Completing the square for a well between two plateaus

(a) A particle on the line has H = −d²/dx² + V with V = (1/4) tanh³x + 36 tanh²x + 9 tanh x (ħ²/2m = 1). E₀ is its lowest energy. Bound E₀ from below by factorizing H, and from above by a trial state.
(b) As in (a), with V = 2 tanh³x + 36 tanh²x + 9 tanh x.
(c) As in (a), with V = 9 tanh³x + 36 tanh²x + 9 tanh x.

Bounds are rounded outwards (lower ones down, upper ones up). Gaps, and the percentages by which bounds miss, come from the rounded numbers as printed.

(a) Put t = tanh x ∈ (−1, 1), so that t′ = 1 − t² and V = t³/4 + 36t² + 9t, which tends to 107/4 on the left and 181/4 on the right.

For real W(x), integrating ‖ψ′ + Wψ‖² by parts gives H = A†A + U, with A = d/dx + W and U = V + W′ − W². As A†A ≥ 0, E₀ ≥ inf U, and a number lies under U if the difference can be written with no negative term.

With W = at, U = t³/4 + (−a² − a + 36)t² + 9t + a, and inf U is largest near a = 4.22. For W = 4t,
  W′ = 4 − 4t² and W² = 16t²
  U = t³/4 + 16t² + 9t + 4
  U − 8/3 = t³/4 + 16t² + 9t + 4/3 = (243/16)(t + 8/27)² + t²(t/4 + 13/16) ≥ 0
so E₀ ≥ 8/3 > 2.666.

Upper bound. The mean energy of any trial state is at least E₀. Take ψ = φ = e^(−2x/3) (sech x)^(16/3), so that ψ′/φ = −16t/3 − 2/3. Averaging over the normalized φ², (n + 32/3)⟨tⁿ⁺¹⟩ = n⟨tⁿ⁻¹⟩ − (4/3)⟨tⁿ⟩, so ⟨t⟩ = −1/8, ⟨t²⟩ = 1/10 and ⟨t³⟩ = −23/760. Then
  kinetic = ⟨256t²/9 + 64t/9 + 4/9⟩ = 128/45 − 8/9 + 4/9 = 12/5
  potential = ⟨t³/4 + 36t² + 9t⟩ = −23/3040 + 18/5 − 9/8 = 7501/3040
and E₀ ≤ 12/5 + 7501/3040 = 14797/3040 < 4.868.

So 2.666 ≤ E₀ ≤ 4.868, a gap of 41% of the zero-point energy (5.41). Numerically (uncertified) E₀ ≈ 4.8475. On the same scale the lower bound misses it by 40%, and the upper by 0.38%. In the numerical state, ⟨A†A⟩ makes up 25% of E₀ − 8/3 and ⟨U − 8/3⟩ the other 75%.

(b) Put t = tanh x ∈ (−1, 1), so that t′ = 1 − t² and V = 2t³ + 36t² + 9t, which tends to 25 on the left and 47 on the right.

With W = at, U = 2t³ + (−a² − a + 36)t² + 9t + a, and inf U is largest near a = 4.14. For W = 4t,
  W′ = 4 − 4t² and W² = 16t²
  U = 2t³ + 16t² + 9t + 4
  U − 8/3 = 2t³ + 16t² + 9t + 4/3 = (t + 1/3)²(2t + 95/12) + (27/4)(t + 7/27)² ≥ 0
so E₀ ≥ 8/3 > 2.666.

With W = bt + a, U = 2t³ + (−b² − b + 36)t² + (9 − 2ab)t + b − a², and inf U is largest near a = 0.822 and b = 5.33. For W = 16t/3 + 5/6,
  W′ = 16/3 − 16t²/3 and W² = 256t²/9 + 80t/9 + 25/36
  U = 2t³ + 20t²/9 + t/9 + 167/36
  U − 37/8 = 2t³ + 20t²/9 + t/9 + 1/72 = (2/9)(t + 1/4)² + 2t²(t + 1) ≥ 0
so E₀ ≥ 37/8 = 4.625.

Upper bound. Take ψ = φ = e^(−5x/6) (sech x)^(16/3), so that ψ′/φ = −16t/3 − 5/6. Averaging over the normalized φ², (n + 32/3)⟨tⁿ⁺¹⟩ = n⟨tⁿ⁻¹⟩ − (5/3)⟨tⁿ⟩, so ⟨t⟩ = −5/32, ⟨t²⟩ = 121/1120 and ⟨t³⟩ = −331/8512. Then
  kinetic = ⟨256t²/9 + 80t/9 + 25/36⟩ = 968/315 − 25/18 + 25/36 = 333/140
  potential = ⟨2t³ + 36t² + 9t⟩ = −331/4256 + 1089/280 − 45/32 = 457/190
and E₀ ≤ 333/140 + 457/190 = 2545/532 < 4.784.

So 4.625 ≤ E₀ ≤ 4.784, a gap of 3.0% of the zero-point energy (5.35). Numerically (uncertified) E₀ ≈ 4.7823. On the same scale the lower bounds 2.666 and 4.625 miss it by 40% and 2.9%, and the upper by 0.032%. In the numerical state, and for the last W, ⟨A†A⟩ makes up 1% of E₀ − 37/8 and ⟨U − 37/8⟩ the other 99%.

(c) Put t = tanh x ∈ (−1, 1), so that t′ = 1 − t² and V = 9t³ + 36t² + 9t, which tends to 18 on the left and 54 on the right.

With W = at, U = 9t³ + (−a² − a + 36)t² + 9t + a, and inf U is largest near a = 3.80. For W = 7t/2,
  W′ = 7/2 − 7t²/2 and W² = 49t²/4
  U = 9t³ + 81t²/4 + 9t + 7/2
  U − 13/6 = 9t³ + 81t²/4 + 9t + 4/3 = (t + 1/3)²(9t + 12) + 9t²/4 ≥ 0
so E₀ ≥ 13/6 > 2.166.

With W = bt + a, U = 9t³ + (−b² − b + 36)t² + (9 − 2ab)t + b − a², and inf U is largest near a = 0.842 and b = 4.60. For W = 9t/2 + 3/4,
  W′ = 9/2 − 9t²/2 and W² = 81t²/4 + 27t/4 + 9/16
  U = 9t³ + 45t²/4 + 9t/4 + 63/16
  U − 15/4 = 9t³ + 45t²/4 + 9t/4 + 3/16 = (t + 1/10)²(9t + 8073/880) + (243/880)(t + 53/90)² ≥ 0
so E₀ ≥ 15/4 = 3.75.

Upper bound. Take ψ = φ = e^(−x) sech⁵x, so that ψ′/φ = −5t − 1. Averaging over the normalized φ², (n + 10)⟨tⁿ⁺¹⟩ = n⟨tⁿ⁻¹⟩ − 2⟨tⁿ⟩, so ⟨t⟩ = −1/5, ⟨t²⟩ = 7/55 and ⟨t³⟩ = −3/55. Then
  kinetic = ⟨25t² + 10t + 1⟩ = 35/11 − 2 + 1 = 24/11
  potential = ⟨9t³ + 36t² + 9t⟩ = −27/55 + 252/55 − 9/5 = 126/55
and E₀ ≤ 24/11 + 126/55 = 246/55 < 4.473.

So 3.750 ≤ E₀ ≤ 4.473, a gap of 14% of the zero-point energy (5.05). Numerically (uncertified) E₀ ≈ 4.4641. On the same scale the lower bounds 2.166 and 3.750 miss it by 46% and 14%, and the upper by 0.18%. In the numerical state, and for the last W, ⟨A†A⟩ makes up 8% of E₀ − 15/4 and ⟨U − 15/4⟩ the other 92%.